Consistent marginals for the spin-1 Heisenberg trimerized chain

Each cell n ∈ ℤ has spins aₙ, bₙ and cₙ of length 1 (ħ = 1), and

H = Σₙ [aₙ·bₙ + bₙ·cₙ + 0.75 cₙ·aₙ₊₁].

Bound the ground-state energy per cell, e, by requiring a cluster's density matrix to look translation invariant.

Gaps and percentages come from the printed, rounded numbers.

On the consecutive sites a₁, b₁, c₁, a₂, b₂, c₂ (written a₁…c₂), sharing each term equally among its copies gives

K = (1/2) (a₁·b₁ + a₂·b₂ + b₁·c₁ + b₂·c₂) + (3/4) c₁·a₂,

whose translates add up to H. The lowest sectors of K begin at −4.082 for total spin 0 (15 multiplets), −3.881 for 1 (36) and −3.273 for 2 (40). So e ≥ −4.082 (bounds are verified and rounded outwards). Averaged over translations, the true state has the same reduced density matrix (marginal) on a₁b₁c₁ and a₂b₂c₂, and minimizing ⟨K⟩ under that condition raises the bound to −3.957. To see what matters, each row below requires one more operator to have the same mean on all its copies in the cluster. Each was picked for its gain and simplicity, from up to 13 tried at that step.

operator | copies' means in the previous optimal density matrix | e ≥ | part of the full gain so far
aₙ·bₙ | −1.75, −1.11 | −3.957 | 100%

The multipliers of these conditions add terms that cancel between translates. Rounded, they give the certificate

K′ = a₂·b₂ + 0.5 b₁·c₁ + 0.5 b₂·c₂ + 0.75 c₁·a₂.

The cluster also holds a₁, which this operator leaves free but the sectors count. The lowest sectors of K′ begin at −3.964 for total spin 0, −3.964 for 1 and −3.964 for 2. So e ≥ −3.964. The last row's −3.957 uses the multipliers before rounding, in a separate certificate.

Matrix-product states of bond dimension χ give e ≤ −3.714 (χ = 2), −3.785 (χ = 4), −3.860 (χ = 8) and −3.861 (χ = 16 to 32). The best product state found has −2.750, so the correlation energy is about 1.111. The table's three lower bounds impose no condition, equal means for the terms of H, and equal marginals. The gap from the third to −3.861 is given relative to the correlation energy.

best cluster tried of each length | states | no condition | terms of H | marginals | gap | time
a₁…a₂ | 81 | −4.214 | −4.214 | −4.214 | 32% | 0.4 s
a₁…b₂ | 243 | −3.964 | −3.957 | −3.957 | 8.6% | 0.2 s
a₁…c₂ | 729 | −4.082 | −3.957 | −3.957 | 8.6% | 0.3 s
a₁…a₃ | 2187 | −3.949 | −3.905 | −3.904 | 3.9% | 0.8 s
a₁…b₃ | 6561 | −3.965 | −3.905 | −3.902 | 3.7% | 7 s

Hence −3.902 ≤ e ≤ −3.861. The lower bound comes from the marginals on a₁…b₃, by a separate certificate that is not printed. On a₁…b₃, operators outside H close 7% of the gap left at −3.905.

uncertified mean | optimum on 6 spins | on 8 | trial state
aₙ·bₙ | −1.459 | −1.454 | −1.429
bₙ·cₙ | −1.459 | −1.419 | −1.429
cₙ·aₙ₊₁ | −1.384 | −1.372 | −1.338

The optimum has entropy under 0.01 bits on a₁…c₂ but 1.94 on a₁b₁c₁, a drop that no translation-invariant state can have. On a₁…b₃ the drop is 1.8 bits.

With coefficient g on O = cₙ·aₙ₊₁, equal marginals within a₁…b₃ and freshly optimized trial states with χ ≤ 16 give:

g | e ≥ | e ≤ | product state | gap | ⟨O⟩ at the optimum | in the trial state
0.375 | −3.413 | −3.384 | −2.375 | 2.9% | −1.226 | −1.189
0.75 | −3.902 | −3.861 | −2.750 | 3.7% | −1.372 | −1.338
1.125 | −4.429 | −4.381 | −3.125 | 3.8% | −1.421 | −1.428
1.5 | −4.975 | −4.930 | −3.500 | 3.1% | −1.492 | −1.499
2.25 | −6.140 | −6.099 | −4.250 | 2.2% | −1.609 | −1.613